7 repelling beads joined by 10 springs

Classical beads a to g move in three dimensions. Each of the springs ab, ae, af, ag, bc, bd, be, bf, bg, cd has the energy r²/2, and each of the 21 pairs of beads adds 1/r, r being their distance. Springs can cross. Enclose the lowest energy E₀.

Bounds are rounded outwards (lower ones down, upper ones up), the best c down, and energies in other dimensions up. Unless stated otherwise, gaps come from the printed bounds.

For any w > 0, 1/r ≥ m(w) − wr²/2 with m = (3/2)w^(1/3), and equality at w = 1/r³. Giving each pair a weight w leaves Σ m(w) plus a quadratic form in the positions, with the matrix Ω = L − L(w), where L is the springs' graph Laplacian and L(w) that of the weights. So Ω ⪰ 0 proves E₀ ≥ Σ m(w).

Equal weights. The degrees are 4, 6, 2, 2, 2, 2, 2, and det(λ − L) = λ(λ − 1)(λ − 2)²(λ − 3)(λ − 5)(λ − 7). Its lowest nonzero root, 1, must cover the eigenvalue 7w of L(w), so w = 0.1428 (rounded down) and E₀ ≥ 16.46.

Paths. There are 10, 11 pairs at graph distances D = 1, 2. Try w = c/D³. By Cauchy–Schwarz a pair's r² is at most D times the sum of r² along a shortest path, so it loads each spring there by c/D², shared equally among such paths. The loads, divided by c, are
bc bd: 1 + 4/4 = 2
be bf bg: 1 + 3/4 = 1.75
ab: 1 + 2/4 = 1.5
ae af ag: 1 + 1/4 = 1.25
cd: 1
Loads up to 1 keep Ω ⪰ 0, so c ≈ 0.5000. The unrounded c gives m ≈ 1.1906, 0.5953 and E₀ ≥ 18.45. Testing Ω directly allows c = 0.5714, for 19.29.

Free weights. E is convex in the Gram matrix of the beads, so its minimum in 6 dimensions is easy to find, and its unrounded distances give the best w, here rounded down.
pairs | D | r | w | m | r in 3D
ab | 1 | 1.066 | 0.825 | 1.40683 | 1.07
ae af ag | 1 | 1.071 | 0.813 | 1.39998 | 1.07
bc bd | 1 | 1.312 | 0.442 | 1.14261 | 1.32
be bf bg | 1 | 1.275 | 0.482 | 1.17609 | 1.28
cd | 1 | 0.965 | 1.11 | 1.55310 | 0.95
ac ad | 2 | 2.337 | 0.0783 | 0.64172 | 2.34–2.35
ce cf cg de df dg | 2 | 2.279 | 0.0844 | 0.65797 | 2.08–2.51
ef eg fg | 2 | 1.777 | 0.178 | 0.84378 | 1.76–1.79
Ω has the diagonal 0.579, 2.845, 0.117, 0.117, 0.18, 0.18, 0.18, and exact elimination finds only the positive pivots 0.579, 2.79, 0.004, 0.001, 0.001, 0.001. So E₀ ≥ 20.735. Weights of 14 digits (<0.01 s) give 20.744, and with the best of 150 descents in 3D,
20.744 ≤ E₀ ≤ 20.762.

Relative to the upper bound, the gap is 21% with equal weights, 11% with paths, 7.1% with the best c and 0.087% with free weights. The relaxed optimum spans 4 dimensions (numerically), with Σx² = 5.72, 1.58, 1.58, 0.466 along its principal axes. The trial has Σx² = 5.79, 1.99, 1.61. Of the gap, from unrounded values, 0.5% is the quadratic form Ω, and the tangents lose 99.5%, led by the rows of ce (96.6%) and cd (1.1%). The best energies found in 1D (25.032) and in 2D (21.267) obey the same bound.